Quantum Max Cut on a graph with 8 vertices and 14 edges

On 8 qubits, hᵢⱼ = (1 − SWAPᵢⱼ)/2 projects on a singlet. Bound the top eigenvalue λ of Σ hᵢⱼ over the 14 edges 1–2, 1–3, 1–4, 2–3, 2–8, 3–4, 3–5, 4–5, 4–7, 5–6, 5–7, 6–7, 6–8, 7–8.

Bounds are rounded outwards (lower ones down, upper ones up). Percentages come from the printed bounds, and the share of λ that the matching achieves is rounded down.

Any state's score bounds λ from below. A maximum cut, {1,3,5,7,8} | {2,4,6}, misses 1–3, 3–5, 5–7, 7–8, and scores 10/2 as a product state. Singlets on the matching 1–3, 2–8, 4–7, 5–6 leave 1/4 on the other edges, and score 4 + 10/4 = 6.5.

From above, a star of d edges has Σh ≤ (d+1)/2, so the positive parts of 2⟨h⟩ − 1 form a fractional matching. Its dual, yᵢ + yⱼ ≥ 1 with y = 1/2 on every vertex, gives λ ≤ (14 + 4)/2 = 9.

Squares of Hermitian operators are nonnegative, and expand by h² = h and {hᵢⱼ, hᵢₖ} = (hᵢⱼ + hᵢₖ − hⱼₖ)/2. Images are under (1 6)(2 8)(3 7)(4 5).
  (2 − (h₁₂ + h₂₃ + h₂₈))² = 4 − 2(h₁₂ + h₂₃ + h₂₈) − 0.5(h₁₃ + h₁₈ + h₃₈), weight 23, 2 images
  (7 − 4(h₁₄ + h₄₇) − 3h₃₄ − 2h₄₅)² = 49 − 22(h₁₄ + h₄₇) − 18h₃₄ − 13h₄₅ − 6(h₁₃ + h₃₇) − 4(h₁₅ + h₅₇) − 8h₁₇ − 3h₃₅, weight 4, 2 images
  (3 − 2(h₁₂ + h₁₃ + h₂₃))² = 9 − 6(h₁₂ + h₁₃ + h₂₃), weight 9, 2 images
  (3 − 2(h₁₃ + h₁₄ + h₃₄))² = 9 − 6(h₁₃ + h₁₄ + h₃₄), weight 2, 2 images
The weighted sum is ≥ 0, with constant 2×23×4 + 2×4×49 + 2×9×9 + 2×2×9 = 774. Dropping non-edges, each coefficient of −h should reach 100:
  1–2, 6–8: 23×2 + 9×6 = 100
  1–3, 6–7: 23×0.5 + 4×6 + 9×6 + 2×6 = 101.5
  1–4, 5–6: 4×22 + 2×6 = 100
  2–3, 7–8: 23×2 + 9×6 = 100
  2–8: 2×23×2 = 92, short by 8
  3–4, 5–7: 4×18 + 4×4 + 2×6 = 100
  3–5, 4–7: 4×3 + 4×22 = 100
  4–5: 2×4×13 = 104
Since h ≤ 1, λ ≤ (774 + 8)/100 = 7.82.

Diagonalization certifies 7.21010 ≤ λ ≤ 7.21011. Measured from the lower end, the stars are 25% off and these squares 8.5%. At level k of a hierarchy, a semidefinite program finds the best sum of squares of degree-k polynomials in Paulis or swaps:
  Pauli level 1 (16 moments): λ ≤ 9.2116, 28% off
  swap level 1 (130 moments): λ ≤ 7.3706, 2.2% off
  Pauli level 2 (130 moments): λ ≤ 7.2377, 0.38% off
  swap level 1 plus products of two edges (357 moments, 0.4 s): λ ≤ 7.21011, <0.001% off

Uncertified ⟨h⟩ at swap level 1 (in brackets, the top eigenstate), for one edge of each symmetry class: 0.64 (0.80) on 1–2, 0.37 (0.26) on 1–3, 0.62 (0.54) on 1–4, 0.46 (0.38) on 2–3, 0.66 (0.54) on 2–8, 0.45 (0.62) on 3–4, 0.68 (0.64) on 3–5, 0.28 (0.20) on 4–5. The relaxation puts 7.508 on the 21 pairs within {1…5,7,8}, where a total spin ≥ 1/2 allows (7 − 1)(7 + 3)/8 = 7.5. That constraint with its symmetry images gains almost nothing.

Total spin 4 scores 0. For each lower total spin S, the top eigenvalue, and its bound from swap level 1 with ⟨hS²⟩ = S(S+1)⟨h⟩ imposed:
  S = 3, irrep [7,1], dimension 8 − 1 = 7: x/2 ≈ 2.866, where x² − 8x + 13 = 0; bound 2.960
  S = 2, irrep [6,2], dimension 28 − 8 = 20: 5.106; bound 5.256
  S = 1, irrep [5,3], dimension 56 − 28 = 28: 6.526; bound 6.752
  S = 0, irrep [4,4], dimension 70 − 56 = 14: 7.210; bound 7.337
Only S = 0 has a bound reaching λ.

By the printed squares alone, the matching achieves 6.5/7.82 ≥ 83.1% of λ.